Bounds on the spin states of a ligand-centred triangle of three spin-1/2 ions

The cluster has five orbitals and seven electrons, with model parameters in eV:
- ions A, B and C: orbital d₁ at ε = 0; U = 4
- ligand L: orbitals x and y at ε = −6; U = 3, J = 0.6
Each atom has Σ εᵢnᵢ + U Σ nᵢ↑nᵢ↓, plus Kanamori's (U − 5J/2)nᵢnⱼ − 2J Sᵢ·Sⱼ + J(c†ᵢ↑c†ᵢ↓cⱼ↓cⱼ↑ + h.c.) for each pair of its orbitals. The hopping −t Σσ (c†ᵢσ cⱼσ + h.c.) has t = 1 for A(d₁)–L(x); t = −0.5 for B(d₁)–L(x) and C(d₁)–L(x); t = 0.87 for B(d₁)–L(y); t = −0.87 for C(d₁)–L(y).

E(S) is this finite model's lowest energy with total spin S, measured from −12 eV, the rounded minimum without hopping. Which spin is lowest, and how much of the Hilbert space does a proof need?

Bounds are rounded outwards (lower ones down, upper ones up, after a tiny safety margin that can shift even round values). Unless stated otherwise, differences and percentages come from the printed numbers.

Write n(s) for an atom with n electrons and spin s. The atomic multiplets used below are
- A, B and C: 0(0) at 0; 1(1/2) at 0; 2(0) at 4
- L: 1(1/2) at −6; 2(1) at −10.8; 2(0) at −9.6 and −8.4; 3(1/2) at −12; 4(0) at −12

Sort the states of spin S into classes by the multiplet on each atom, merging classes that differ by a symmetry of the bond pattern. If a state's parts have lengths xₖ, then ⟨H⟩ ≥ Σ fₖxₖ² − 2Σ τₖₗxₖxₗ, where fₖ is class k's atomic energy and τₖₗ, for l < k, is the norm of the hopping between two classes. So this comparison matrix's lowest eigenvalue bounds E(S) from below. The matrix has eight classes for S = 1/2 and three classes for S = 3/2.

class | A B C L | f | τ to earlier rows, S = 1/2 | τ to earlier rows, S = 3/2 | x² at the bound, S = 1/2 | true weight
1 | 1(1/2) 1(1/2) 1(1/2) 4(0) | 0 | – | – | 0.780 | 0.843
2 | 2(0) 1(1/2) 0(0) 4(0) | 4 | – | no such state | 0.023 | 0.005
3 | 2(0) 1(1/2) 1(1/2) 3(1/2) | 4 | 1.74 to 1, 1.59 to 2 | 1.74 to 1 | 0.183 | 0.146
4 | 2(0) 2(0) 0(0) 3(1/2) | 8 | 1.23 to 2 | no such state | 0.002 | 0.0003
5 | 2(0) 2(0) 1(1/2) 2(1) | 9.2 | 1.50 to 3, 1.23 to 4 | 1.74 to 3 | 0.005 | 0.003
6 | 2(0) 2(0) 1(1/2) 2(0) | 10.4 | 1.59 to 3, 0.710 to 4 | no such state | 0.004 | 0.002
7 | 2(0) 2(0) 1(1/2) 2(0) | 11.6 | 1.58 to 3, 0.710 to 4 | no such state | 0.003 | 0.0006
8 | 2(0) 2(0) 2(0) 1(1/2) | 18 | 1.51 to 5, 1.23 to 6, 0.870 to 7 | no such state | 0.0002 | 0.00006

With their entries unrounded, the matrices' lowest eigenvalues are at least −0.842 and −0.688. Next, keep all states below a cut in f. Alone they give an upper bound. Keeping their coupling to the rest, whose own block is replaced by floors from its comparison matrix, gives a lower bound. For S = 1/2 the cuts keep 2, 20, 29 and 38 of 40 states. The last row is a verified diagonalization, and the others took 0.05 s in all.

method | E(1/2) | E(3/2)
classes by charge alone | ≥ −0.812 | ≥ −0.688
classes by multiplet | ≥ −0.842 | ≥ −0.688
cut at 1 eV | [−0.842, 0.001] | [−0.688, 0.001]
cut at 6 eV | [−0.741, −0.662] | [−0.688, −0.648]
cut at 10 eV | [−0.720, −0.685] | [−0.688, −0.687]
cut at 16 eV | [−0.720, −0.717] | [−0.688, −0.687]
all states | [−0.7191, −0.7190] | [−0.6877, −0.6876]

For S = 1/2 the multiplet bound misses the last row's upper end by 0.123 eV, or 17% of |E(1/2)|, which measures the gain from hopping. Making the true state's couplings between classes all negative accounts for 0.3% of the unrounded slack; that part is interference around loops of classes. Finer classes needn't help: for S = 1/2, splitting the charge classes by multiplet lowers the bound. The ground state is a doublet, and the quartet is 31.3 to 31.5 meV higher. Given its upper bound, the rows down to classes by charge alone already exclude the other spin shown.

With every hopping scaled, the bound by multiplet and a numerical eigenvector give these brackets.

factor | E(1/2) | E(3/2) | width/|E(1/2)|
0.25 | [−0.04752, −0.04692] | [−0.04679, −0.04678] | 1.3%
0.5 | [−0.1950, −0.1858] | [−0.18362, −0.18361] | 5.0%
1.5 | [−1.994, −1.550] | [−1.41863, −1.41862] | 29%
2 | [−3.528, −2.632] | [−2.29694, −2.29693] | 34%